Bounds on LiHe₂H⁶⁺ (line with spacings R, 3R/2 and R, R = 1.25 bohr) carried over from other molecules

Two electrons move in the continuum around fixed nuclei: Li, He(1), H and He(2) lie on a line in that order, with spacings R, 3R/2 and R, where R = 1.25. In atomic units Ĥ = h₁ + h₂ + 1/r₁₂, with h = −∇²/2 − 3/r_Li − 2/r_He(1) − 1/r_H − 2/r_He(2). Energies omit the nuclear repulsion, 2/1.25 + 6/1.25 + 2/1.875 + 3/3.125 + 4/3.125 + 6/4.375 ≈ 11.078. The point group is C∞v, of whose rotations about the z axis only multiples of 45° are used to sort the states. How well do certified results for other charges and sizes bound the energy E of its lowest singlet and triplet, with no new integral?

Bounds are rounded outwards (lower ones down, upper ones up), with L/κ and its weighted sum rounded down. Percentages come from the printed numbers.

Let another molecule have the certified lower bound L, and fit on some of these centres when enlarged κ times. Scaling gives κT − ΣZ/r + 1/r₁₂ ≥ L/κ with its charges Z, where T is the kinetic energy. From a library of solved molecules of comparable charge and size, a linear program picks some, with weights w that use no more repulsion than Ĥ has (Σw ≤ 1), and leave a share t = 1 − Σwκ ≥ 0 of T. If charges totalling z are missing once w is rounded down, they and tT are bounded like a hydrogenic atom, which costs z²/t for singlets and 5z²/(8t) for triplets. Then E is at least Σ wL/κ less that cost. Each row names a molecule, its charges and the centres that it is put on, and κ is the first two centres' distance here over that in the molecule (rounded up if irrational). The linear program is run with molecules of up to two, three and then four centres, and a run is left out if it closes under a tenth of the remaining gap to the direct upper bound below.

singlets of diatomics | L | κ | Z at Li | Z at He(1) | Z at H | Z at He(2) | L/κ | w
Li₂⁴⁺ (3, 3) on Li, He(1) | −11.539 | 1.25/2 = 0.625 | 3 | 3 | 0 | 0 | −18.463 | 0.5
Be₂⁶⁺ (4, 4) on Li, He(2) | −18.805 | 4.375/2.5 = 1.75 | 4 | 0 | 0 | 4 | −10.746 | 0.25
C₂¹⁰⁺ (6, 6) on Li, He(1) | −44.857 | 1.25/1.25 = 1 | 6 | 6 | 0 | 0 | −44.857 | 1/12
C₂¹⁰⁺ (6, 6) on H, He(2) | −44.857 | 1.25/1.25 = 1 | 0 | 0 | 6 | 6 | −44.857 | 1/6
weighted sum |  | 1 | 3 | 2 | 1 | 2 | −23.1323 | 1

No charge is missing, so E ≥ −23.1323.

singlets of up to four centres | L | κ | Z at Li | Z at He(1) | Z at H | Z at He(2) | L/κ | w
LiHeH₂⁵⁺ (3, 1, 1, 2) on Li, He(1), H, He(2) | −10.508 | 1.25/1.25 = 1 | 3 | 1 | 1 | 2 | −10.508 | 0.4
Li₂H₂⁶⁺ (3, 1, 1, 3) on Li, He(1), H, He(2) | −12.430 | 1.25/1.25 = 1 | 3 | 1 | 1 | 3 | −12.430 | 0.1
Li₃H⁸⁺ (3, 3, 1, 3) on Li, He(1), H, He(2) | −18.068 | 1.25/1 = 1.25 | 3 | 3 | 1 | 3 | −14.455 | 0.1
Li₃He⁹⁺ (3, 3, 2, 3) on Li, He(1), H, He(2) | −19.216 | 1.25/1 = 1.25 | 3 | 3 | 2 | 3 | −15.373 | 0.2
Li₂⁴⁺ (3, 3) on Li, He(1) | −11.539 | 1.25/2 = 0.625 | 3 | 3 | 0 | 0 | −18.463 | 0.2
weighted sum |  | 1 | 3 | 2 | 1 | 2 | −13.6589 | 1

No charge is missing, so E ≥ −13.6589. From above, the library's best singlet trial function for this shape, that of LiHeH₂⁵⁺ (3, 2, 1, 1) on Li, He(1), H, He(2), with κ = 1, has T ≤ 6.787, 1/r₁₂ ≤ 1.362 and Σ1/r ≥ 4.826 at Li, 2.201 at He(1), 0.717 at H and 0.492 at He(2), so E ≤ 6.787 + (1.362 − 3·4.826 − 2·2.201 − 0.717 − 2·0.492) ≤ −12.432.

triplets of diatomics | L | κ | Z at Li | Z at He(1) | Z at H | Z at He(2) | L/κ | w
BLi⁶⁺ (5, 3) on Li, He(1) | −21.731 | 1.25/1.5 = 5/6 | 5 | 3 | 0 | 0 | −26.078 | 13/30
BLi⁶⁺ (5, 3) on He(2), H | −21.731 | 1.25/1.5 = 5/6 | 0 | 0 | 3 | 5 | −26.078 | 1/6
BLi⁶⁺ (5, 3) on Li, H | −19.815 | 3.125/2.5 = 1.25 | 5 | 0 | 3 | 0 | −15.852 | 1/6
BLi⁶⁺ (5, 3) on He(2), He(1) | −19.815 | 3.125/2.5 = 1.25 | 0 | 3 | 0 | 5 | −15.852 | 7/30
weighted sum |  | 1 | 3 | 2 | 1 | 2 | −21.9876 | 1

No charge is missing, so E ≥ −21.9876.

triplets of up to four centres | L | κ | Z at Li | Z at He(1) | Z at H | Z at He(2) | L/κ | w
LiH₃⁴⁺ (3, 1, 1, 1) on Li, He(1), H, He(2) | −7.911 | 1.25/1.5 = 5/6 | 3 | 1 | 1 | 1 | −9.494 | 1/6
Li₃H⁸⁺ (3, 3, 1, 3) on Li, He(1), H, He(2) | −17.065 | 1.25/1 = 1.25 | 3 | 3 | 1 | 3 | −13.652 | 4/9
Li₃He⁹⁺ (3, 3, 2, 3) on Li, He(1), H, He(2) | −18.867 | 1.25/1 = 1.25 | 3 | 3 | 2 | 3 | −15.094 | 1/9
BH₃⁶⁺ (5, 1, 1, 1) on Li, He(1), H, He(2) | −17.998 | 1.25/1.25 = 1 | 5 | 1 | 1 | 1 | −17.998 | 1/6
weighted sum |  | 1 | 3 | 2 | 1 | 2 | −12.3267 | 8/9

No charge is missing, so E ≥ −12.3267. From above, the library's best triplet trial function for this shape, that of LiHeH₂⁵⁺ (3, 2, 1, 1) on Li, He(1), H, He(2), with κ = 1, has T ≤ 7.323, 1/r₁₂ ≤ 0.737 and Σ1/r ≥ 3.846 at Li, 2.960 at He(1), 0.877 at H and 0.556 at He(2), so E ≤ 7.323 + (0.737 − 3·3.846 − 2·2.960 − 0.877 − 2·0.556) ≤ −11.387.

Solving this system directly shows the losses. In brackets is each bound's distance from the direct upper bound, relative to the ionization energy (the ion's ground energy, from a separate trial function, less this level's upper bound: −6.988 + 12.438 = 5.450 for ¹Σ⁺, −6.988 + 11.398 = 4.410 for ³Σ⁺):

spin | direct enclosure | direct, without electron repulsion | carried lower bounds | carried upper bound
singlet | [−12.4382167, −12.4381726] | −13.992 (29%) | −23.1323 (196%), −13.6589 (22%) | −12.432 (0.11%)
triplet | [−11.398951, −11.398407] | −12.164 (17%) | −21.9876 (240%), −12.3267 (21%) | −11.387 (0.26%)

The carried bounds alone put the triplet at least 0.1053 above the singlet.